Quantum free energy of scalar vibrations on a three-dimensional net with coordination 3 and 5 at T = 1/8

The infinite net has sites A, B, C and D in each cell (r₁,r₂,r₃). The bonds are A–B, A–B(1,0,0), A–C(0,−1,0), B–C, C–D, C–D(−1,0,0), C–D(0,0,−1) and their translates, where a bare letter means cell 0. Each site has one displacement u, with mass 1. Bonds have energy ½κ(u − u′)², with κ = 1 on every bond. With ħ and Boltzmann's constant 1, bound W, the excess of the quantum over the classical free energy per mode.

Bounds are rounded outwards (lower ones down, upper ones up), and the gaps between them come from the printed numbers.

W is the mean of g = T ln(sinh y/y), y = 4√x, over the eigenvalues x = ω² of D, the matrix of force constants. As a sum of T ln(1 + x/ν²) over Matsubara frequencies ν, g(x) has derivatives of alternating sign. The absolute entries of D map the site weights (1, 1, 3, 2) to (8, 8, 23, 15), at most 8 times as much, so x ≤ 8.

Summing the squares in a row of Dᵏ gives the diagonal of D²ᵏ.
At A and B, D²: 3² + 3×1² = 12; D⁴: 12² + 8² + 2×6² + 8×1² = 288; D⁶: 2×56² + 2×32² + 6×11² + 2×9² + 3×2² + 14×1² = 9234; D⁸: 380² + 288² + 2×172² + 4×92² + 2×91² + 2×62² + 2×30² + 28² + 4×16² + 8×14² + 2×12² + 4×3² + 8×2² + 22×1² = 350172.
At C, D²: 5² + 5×1² = 30; D⁴: 30² + 5×8² + 10×1² = 1230; D⁶: 190² + 5×56² + 6×13² + 4×11² + 7×2² + 18×1² = 53324; D⁸: 1230² + 3×384² + 2×380² + 2×128² + 4×126² + 4×92² + 3×32² + 4×30² + 18×16² + 16×2² + 26×1² = 2385566.
At D, D²: 3² + 3×1² = 12; D⁴: 12² + 3×8² + 12×1² = 348; D⁶: 60² + 3×56² + 12×11² + 5×2² + 14×1² = 14494; D⁸: 3×384² + 348² + 10×92² + 2×91² + 3×32² + 2×28² + 6×16² + 8×14² + 4×3² + 14×2² + 22×1² = 672532.

For k = 0, 1, …, the moments mₖ = ⟨xᵏ⟩ begin 1, 7/2, 33/2, 181/2, 1077/2, 6717/2, 43143/2, 282681/2. The means of (8 − x)xᵏ begin 9/2, 23/2, 83/2, 371/2, 1899/2, 10593/2.

A Gauss, Radau or Lobatto rule replaces the spectrum by a few weighted nodes with the same moments up to order K, fixing none, one or both ends of x's range as nodes. The others are the roots of a polynomial that is orthogonal under the weight which vanishes at those ends. The rule integrates a Hermite interpolant of g, whose remainder has one sign, so rules with a node at 0 give lower bounds and the others upper bounds.
K = 1: Lobatto gives (9/16) g(0) + (7/16) g(8), so W ≥ 0.448.
   Gauss gives g(7/2), so W ≤ 0.598.
K = 2: Radau gives (17/66) g(0) + (49/66) g(33/7), so W ≥ 0.541.
   Radau gives (81/98) g(23/9) + (17/98) g(8) ≈ 0.39734 + 0.17769, so W ≤ 0.576.
K = 3: Lobatto gives (109/664) g(0) + 0.7257 g(83/23) + (89/808) g(8) ≈ 0 + 0.442 + 0.113, so W ≥ 0.555.
   Gauss, from the roots of 17x² − 131x + 178, gives 0.5844 g(1.761) + 0.4156 g(5.944) ≈ 0.2152 + 0.3523, so W ≤ 0.568.
K = 4: Radau, from the roots of 89x² − 783x + 1390, gives (59/695) g(0) + 0.59355 g(2.4670) + 0.32156 g(6.3308) ≈ 0 + 0.27835 + 0.28387, so W ≥ 0.5622.
   Radau, from the roots of 109x² − 715x + 822, gives 0.48495 g(1.4865) + 0.458265 g(5.07311) + (59/1039) g(8) ≈ 0.15756 + 0.35046 + 0.05817, so W ≤ 0.5662.
K = 5: Lobatto, from the roots of 411x² − 3221x + 4994, gives (311/4994) g(0) + 0.53971 g(2.1286) + 0.363477 g(5.70839) + (191/5530) g(8) ≈ 0 + 0.22794 + 0.30016 + 0.03538, so W ≥ 0.5634.
   Gauss, from the roots of 59x³ − 665x² + 2046x − 1528, gives 0.32482 g(1.1044) + 0.43166 g(3.5370) + 0.24352 g(6.6297) ≈ 0.08422 + 0.25963 + 0.22142, so W ≤ 0.5653.
K = 6: Radau, from the roots of 3056x³ − 38673x² + 143175x − 145182, gives 0.0386136 g(0) + 0.420925 g(1.6625) + 0.336865 g(4.21875) + 0.203596 g(6.774) ≈ 0 + 0.14858 + 0.22808 + 0.18768, so W ≥ 0.56434.
   Radau, from the roots of 4976x³ − 50907x² + 138589x − 89818, gives 0.26045 g(0.94704) + 0.436954 g(3.06503) + 0.28443 g(6.2184) + 0.01817 g(8) ≈ 0.05990 + 0.23833 + 0.24822 + 0.01861, so W ≤ 0.56506.

Gaps are relative to the last row's midpoint, W ≈ 0.565, and some odd K are skipped.
K | W ≥ | W ≤ | gap/W
6 | 0.56434 | 0.56506 | 0.13%
7 | 0.56456 | 0.56492 | 0.064%
8 | 0.56470 | 0.56487 | 0.030%
10 | 0.564790 | 0.564828 | 0.0067%
12 | 0.5648062 | 0.5648157 | 0.0017%
14 | 0.5648103 | 0.5648130 | 0.00048%
16 | 0.56481144 | 0.56481214 | 0.00012%
These rules and 16 exact moments took 0.1 s. The Wigner–Kirkwood series begins 7/6 − 44/15 + 46336/2835 − 183808/1575 ≈ −102.1, with growing terms. Over a range of T, K = 8 gives:
T | W ≥ | W ≤
1/2 | 0.257015 | 0.257016
1/4 | 0.412412 | 0.412417
1/8 | 0.56470 | 0.56487
1/16 | 0.68281 | 0.68359
1/32 | 0.7630 | 0.7646

Doubling the mass of every C changes the moments to 1, 23/8, 169/16, 1391/32, 12177/64, …, and K = 16 then gives 0.49763861 ≤ W′ ≤ 0.49763880. The reduced isotopic partition-function ratio r per C has ln r = 4(W − W′)/T, so 2.149524 ≤ ln r ≤ 2.149553, where Bigeleisen and Mayer's first-order formula gives 6.67.